The double occupancy of C1 in [4]radialene from density matrices under an energy cap

[4]Radialene, C₈H₈, is the planar ring C(CH₂)–C(CH₂)–C(CH₂)–C(CH₂), numbered 1 to 4 in that order, with C5 on C1, C6 on C2, C7 on C3 and C8 on C4. The ring atoms lie on a circle in the yz plane, with z pointing from its centre to C1 and numbers increasing from +z towards +y, and outside bonds are radial (120° angles within substituents). Its bonds, and their symmetric copies, are C1–C2 = 1.50, C1–C5 = 1.34 and C–H = 1.09 Å. Ĥ is the Coulomb Hamiltonian of 8 π electrons (48 more are frozen) in 8 orbitals: π₁² π₂² π₃² π₄² of Hartree–Fock (RHF) in cc-pVDZ, and the 4 virtual π combinations closest to the STO-3G space. Its rounded integrals define a finite-basis problem, not the continuum one. Energies are in mEh, with totals counted from E(RHF) = −307.511 Eh. The Fock levels are π₁ −514, π₂ −371, π₃ −371, π₄ −297, π₅ 155, π₆ 293, π₇ 293 and π₈ 483. Percentages are uncertified weights of vectors in excitations i → a of the RHF determinant (only the largest are listed).

ψ is the lowest of 492 ¹Ag states (in D₂h), and A is the double occupancy of C1, n↑n↓ in its atomic π orbital, averaged over its D₂h images. Operators are projected on these states. Atomic orbitals are the valence STO-3G functions, projected on the active orbitals and Löwdin-orthogonalized. Enclose ⟨A⟩ in ψ by semidefinite programs over the 352 elements of the one- and two-electron density matrices, given the electron number N, the spin S and an upper bound U on the energy. Bounds are rounded outwards. Widths are taken from the printed bounds; other table entries, intermediate steps and diagnostics use unrounded values.

On the ¹Ag states, verified factorizations give A₋ = 0 ≤ A ≤ A₊ = 1. Every state has ⟨O†O⟩ ≥ 0 for O ~ aa (D), a†a† (Q) and a†a (G), and ⟨O†O + OO†⟩ ≥ 0 for aaa (T1) and a†aa (T2). For O ~ a†a that keep its spin and spatial symmetry, the eigenstate ψ also obeys 8 Brillouin equations ⟨[Ĥ, O]⟩ = 0 (B) and, being the lowest, stability, ⟨[O†, [Ĥ, O]]⟩ ≥ 0 (St). So ⟨A⟩ lies between the extremes of A over all density matrices that pass these tests and have ⟨Ĥ⟩ ≤ U; no gap is needed. With U = −103.33, from full CI, verified dual solutions give these intervals, whose widths are in units of 0.0753, the distance from RHF's 0.2417 to the uncertified true 0.1664:
conditions | largest block | seconds | energy ≥ | ⟨A⟩ | width
D and occupations ≤ 2 | 16 | 0.49 | −2024 | [A₋, 1.84] | 24
DQ | 16 | 0.65 | −943 | [A₋, 0.93] | 12
DQG | 24 | 1.3 | −112.1 | [0.10, 0.23] | 1.7
DQG + B | 24 | 1.3 | −112.1 | [0.129, 0.195] | 0.88
DQG + T1 + T2 | 160 | 32 | −103.51 | [0.157, 0.175] | 0.24
DQG + T1 + T2 + B | 160 | 32 | −103.51 | [0.1618, 0.1709] | 0.12

B removes 49% of the DQG width. It cannot raise the energy bound, since the relaxed set is closed under orbital rotations. T1 and T2 take the distance from that bound to U from 8.77 to 0.18, for which a square-root law predicts a width of 0.13×√(0.18/8.77) ≈ 0.019; it is 0.018. Keeping occupations between 0 and 2, DQG + B gives [0.119, 0.199] without D, [0.126, 0.196] without Q and [A₋, 0.91] without G.

On states of this N and S, with the squares O†O sorted by O's spin, the DQG certificates read, with rounded multipliers, A − 0.10 ⪰ 0.00288(U − Ĥ) + squares, whose mean in ψ includes 43% from singlet G, 26% from singlet D and 19% from triplet G; and 0.23 − A ⪰ 0.00387(U − Ĥ) + squares, whose mean in ψ includes 58% from singlet G, 21% from triplet G and 10% from singlet D. DQG's extreme one-electron density matrices (uncertified) differ most in:
element | at the minimum | in ψ | at the maximum
π₃–π₇ | −0.090 | 0.002 | 0.098
π₁–π₈ | −0.058 | 0.000 | 0.062
π₁–π₅ | 0.018 | 0.023 | −0.058
π₃ | 1.886 | 1.928 | 1.943
The minimum has |⟨[Ĥ, O]⟩| = 130 for the rotation of π₃ into π₇, and a violated doublet T2 condition, led by a†(π₇) a(π₇) a(π₃). The maximum has |⟨[Ĥ, O]⟩| = 140 for the rotation of π₃ into π₇, and a violated doublet T2 condition, led by a†(π₂) a(π₃) a(π₅).

Looser caps give these intervals, beside the extremes over genuine states under the same cap:
cap U | all ¹Ag states (uncertified) | DQG | DQG + B | DQG + B + St
none | – | [A₋, A₊] | [A₋, 0.99] | [A₋, 0.76]
0 (RHF) | [0.02, 0.42] | [0.01, 0.43] | [0.05, 0.31] | [0.05, 0.30]
−94.0 (CISD) | [0.11, 0.23] | [0.08, 0.26] | [0.116, 0.210] | [0.116, 0.210]
−103.33 (full CI) | [0.1648, 0.1680] | [0.10, 0.23] | [0.129, 0.195] | [0.129, 0.195]

Under the RHF and CISD caps, DQG + B gives a narrower interval than perfect knowledge of which density matrices belong to states would. With no cap, B and St leave 76% of DQG's interval, and B alone 99%. The RHF value, 0.24173, is first excluded by DQG, and DQG + T1 + T2 + B proves that correlation in this space lowers ⟨A⟩ by 0.0708 to 0.0800.